A wire network of six cells at flux 1/8 per square

· 1 1 · ·
2 3 1 · ·
2 3 1 4 4
5 · 6 · ·

Equal digits mark the unit squares of one cell, and thin wires follow the cells' outlines. With f = 1/8 flux quanta per square, bound the lowest eigenvalue λ of (−i d/ds − a)², where a is the vector potential along a wire and junctions are Kirchhoff. In a superconductor, λ sets the Little–Parks shift of Tc.

Bounds are rounded outwards (lower ones down, upper ones up). Percentages come from the printed bounds.

From the picture's lower left corner, the junctions are at A(1, 3), B(3, 2), C(0, 1), D(1, 1), E(2, 1), F(3, 1). A ring of length P whose flux is δ from an integer costs at least (2πδ/P)². Share out each wire's kinetic energy among rings:

cells enclosed | wires | P | flux | level | share | share×level ≥
1 | AB AE BF EF | 10 | 1/2 | π²/100 | 1/4 | 0.0246
4 | BF BF′ | 6 | 1/4 | π²/144 | 1/2 | 0.0342
6 | EF EF′ | 4 | 1/8 | π²/256 | 1/2 | 0.0192
1, 6 | AB AE BF EF′ | 12 | 5/8 | π²/256 | 1/4 | 0.0096
2, 3 | AC AE CD DE | 8 | 1/2 | π²/64 | 1/4 | 0.0385
2, 5 | AC AD CD′ | 8 | 3/8 | 9π²/1024 | 1/2 | 0.0433
1, 2, 3, 4, 5, 6 | AB AC BF′ CD′ DE EF′ | 20 | 3/2 | π²/400 | 1/4 | 0.0061

No wire's shares may exceed 1 in all, and each wire collects share×level from every ring through it. The phase θ is for later.

wire | cells beside it | ℓ | θ = 2πf∫x dy | share used | cost per probability
AB | 1 | 5 | −5π/4 | 3/4 | 0.0246 + 0.0096 + 0.0061 = 0.0403
AC | 2 | 3 | 0 | 1 | 0.0385 + 0.0433 + 0.0061 = 0.0879
AD | 2, 3 | 2 | −π/2 | 1/2 | 0.0433
AE | 1, 3 | 3 | −π | 3/4 | 0.0246 + 0.0096 + 0.0385 = 0.0727
BF | 1, 4 | 1 | −3π/4 | 1 | 0.0246 + 0.0342 + 0.0096 = 0.0684
BF′ | 4 | 5 | −5π/4 | 3/4 | 0.0342 + 0.0061 = 0.0403
CD | 2, 5 | 1 | 0 | 1/4 | 0.0385
CD′ | 5 | 3 | π/4 | 3/4 | 0.0433 + 0.0061 = 0.0494
DE | 3 | 1 | 0 | 1/2 | 0.0385 + 0.0061 = 0.0446
EF | 1, 6 | 1 | 0 | 3/4 | 0.0246 + 0.0192 = 0.0438
EF′ | 6 | 3 | π/4 | 1 | 0.0192 + 0.0096 + 0.0061 = 0.0349

The cheapest wire bounds the whole, so λ ≥ 0.0349, set by EF′. From above, London's trial state has constant modulus. If its phase winds (1, 0, 0, 0, 0, 0) times around the cells, its loop currents 2πj obey Kirchhoff's equations, with lengths as resistances and winding − flux as the source:

10j₁ − 3j₃ − j₄ − j₆ = 1 − 1/2
6j₂ − 2j₃ − j₅ = −1/4
−3j₁ − 2j₂ + 6j₃ = −1/4
−j₁ + 6j₄ = −1/4
−j₂ + 4j₅ = −1/8
−j₁ + 4j₆ = −1/8

Thus j ≈ (0.029209, −0.065975, −0.049054, −0.036798, −0.047744, −0.023948), and Σj×(right side) ≈ 0.061523. Times 4π², over the total length 28, this gives λ ≤ 0.08675. The windings (0, 0, 1, 0, 0, 0) give the next-lowest value, 0.1656.

Solving on each wire gives an exact count. The levels below k² number Σ⌊kℓ/π⌋ plus the negative pivots of the Hermitian matrix with diagonal Σ cot kℓ and off-diagonals −Σexp(iθ)/sin kℓ.

Here every kℓ is below π, so only the pivots count.

k | pivots, A to F | count
0.2777 | 3.61, 3.59, 4.78, 4.02, 5.66, 0.0016 | 0
0.2778 | 3.61, 3.59, 4.78, 4.02, 5.66, −0.0031 | 1

The count gives 0.077117 ≤ λ ≤ 0.077173. The rings reach 45% of that upper bound, and London's exceeds it by 12%.

The three methods at this and other fields:

flux f | rings' bound, best shares | λ | London's bound | windings
1/12 | 0.0335 | 0.0636 to 0.0637 | 0.0768 | (1, 0, 0, 0, 0, 0)
1/8 | 0.0376 | 0.077117 to 0.077173 | 0.0868 | (1, 0, 0, 0, 0, 0)
1/6 | 0.0452 | 0.104 to 0.105 | 0.138 | (1, 0, 0, 0, 0, 0)
1/4 | 0.0680 | 0.131 to 0.132 | 0.188 | (1, 1, 0, 1, 0, 0)
1/3 | 0.0371 | 0.122 to 0.123 | 0.170 | (1, 1, 1, 1, 0, 0)
5/12 | 0.0425 | 0.105 to 0.106 | 0.163 | (2, 1, 1, 1, 0, 0)
1/2 | 0.0244 | 0.0704 to 0.0705 | 0.183 | (2, 1, 1, 1, 0, 1)